An electron around a charged core in a spherical shell with a Robin wall: local-energy bounds

In effective atomic units, H = −½∇² − 1/r acts in the 3D continuum region 0.5 < r < 2, with ψ = 0 at r = 0.5 and ∂ψ/∂r = −2ψ at r = 2. Bound E, the lowest level with ℓ = 0, from both sides. Levels are counted within that sector.

Bounds, including intermediate ones, are rounded outwards (lower ones down, upper ones up). Gaps and shortfalls come from the printed numbers.

Since −1/r ≥ −2, and the lowest level without it is at least 1.213, E ≥ −0.7870.

Put r = 0.5 + 1.5x and write the radial function as f(x)/r. On 0 < x < 1,
  Hf = [−(2 + 6x)f″ − 18f]/(9 + 27x).
The boundary conditions are f(0) = 0 and f′(1) = −(9/4)f(1). If f > 0 inside, E lies between the extremes of the local energy e = Hf/f (Barta). For e to stay finite, f needs f″(0) = 0.

For f = a₀ + a₁x + a₂x² + a₃x³ that means a₀ = 0, a₂ = 0 and 9a₀ + 13a₁ + 17a₂ + 21a₃ = 0, so f = 21x − 13x³ = x(21 − 13x²). Then e = (−74 + 156x + 78x²)/(63 + 189x − 39x² − 117x³), which is least at x = 0 and greatest at x = 1, so −74/63 ≤ E ≤ 5/3.

Degree 5 allows:
  f = x(16 − 29x² + 23x³ − 6x⁴) = 16x − 29x³ + 23x⁴ − 6x⁵,
  f′ = 16 − 87x² + 92x³ − 30x⁴,
  f″ = −174x + 276x² − 120x³,
  (9 + 27x)·Hf = 60x + 492x² − 894x³ + 306x⁴ + 108x⁵,
  e = (20 + 164x − 298x² + 102x³ + 36x⁴)/(48 + 144x − 87x² − 192x³ + 189x⁴ − 54x⁵).
Expand both polynomials in x^j(1 − x)^(5 − j):
j | numerator | denominator | ratio
0 | 20 | 48 | 0.417
1 | 264 | 384 | 0.688
2 | 558 | 969 | 0.576
3 | 392 | 891 | 0.440
4 | 102 | 360 | 0.283
5 | 24 | 48 | 0.500
The denominators are positive, so f has no other zero and e is a weighted mean of the ratios. Rows 4 and 1 prove 0.283 ≤ E ≤ 0.688. Subdivision sharpens that to 0.396 ≤ E ≤ 0.581, with e least near x = 0.83.

Degree 9 does better:
  f = x(46 − 85x² + 99x³ − 102x⁴ + 100x⁵ − 69x⁶ + 28x⁷ − 5x⁸) = 46x − 85x³ + 99x⁴ − 102x⁵ + 100x⁶ − 69x⁷ + 28x⁸ − 5x⁹,
  f′ = 46 − 255x² + 396x³ − 510x⁴ + 600x⁵ − 483x⁶ + 224x⁷ − 45x⁸,
  f″ = −510x + 1188x² − 2040x³ + 3000x⁴ − 2898x⁵ + 1568x⁶ − 360x⁷,
  (9 + 27x)·Hf = 192x + 684x² − 1518x³ + 4458x⁴ − 10368x⁵ + 12452x⁶ − 7446x⁷ + 1656x⁸ + 90x⁹,
  e = (192 + 684x − 1518x² + 4458x³ − 10368x⁴ + 12452x⁵ − 7446x⁶ + 1656x⁷ + 90x⁸)/(414 + 1242x − 765x² − 1404x³ + 1755x⁴ − 1854x⁵ + 2079x⁶ − 1611x⁷ + 711x⁸ − 135x⁹).
Expand both polynomials in x^j(1 − x)^(9 − j):
j | numerator | denominator | ratio
0 | 192 | 414 | 0.4638
1 | 2412 | 4968 | 0.4855
2 | 10866 | 24075 | 0.4513
3 | 29112 | 62793 | 0.4636
4 | 46998 | 98982 | 0.4748
5 | 46424 | 98190 | 0.4728
6 | 29144 | 61686 | 0.4725
7 | 11406 | 23607 | 0.4832
8 | 2354 | 4968 | 0.4738
9 | 200 | 432 | 0.4630
Rows 2 and 1, rounded outwards, prove 0.4513 ≤ E ≤ 0.4856. Subdivision sharpens that to 0.4629 ≤ E ≤ 0.4756, with e least at x = 1.

The next level in the sector is Δ ≈ 4.52 higher. Polynomials fitted to flatten e about a numerical solution's energy, checked exactly, give:
degree | lower | upper | gap/Δ | seconds
5 | 0.36 | 0.56 | 0.044 | 0.007
7 | 0.460 | 0.483 | 0.0051 | 0.01
9 | 0.4705 | 0.4729 | 5.3e-4 | 0.01
11 | 0.47161 | 0.47188 | 6.0e-5 | 0.02
14 | 0.4717401 | 0.4717496 | 2.1e-6 | 0.02
17 | 0.47174471 | 0.47174507 | 8.0e-8 | 0.03

At E ≈ 0.4717 the eigenfunction's series begins x − 1.85x³ + 2.25x⁴ − 3.02x⁵, and f/46 begins x − 1.85x³ + 2.15x⁴ − 2.22x⁵. The printed f of degree 9 has ⟨r⟩ ≈ 1.415, against 1.415 for the eigenfunction (both uncertified). Its bounds are 0.0028 Δ apart, while its mean energy is only 2.6e-7 Δ above E (from unrounded values). The comparison bound falls short of the best upper bound by 0.28 Δ (potential's minimum).

The sector's lowest level of H + g/r is concave in g, with slope ⟨1/r⟩. Local-energy bounds put it above 0.54668 at g = 0.1, above 0.39664 at g = −0.1 and below 0.47175 at g = 0. The two chords give 0.7493 ≤ ⟨1/r⟩ ≤ 0.7511.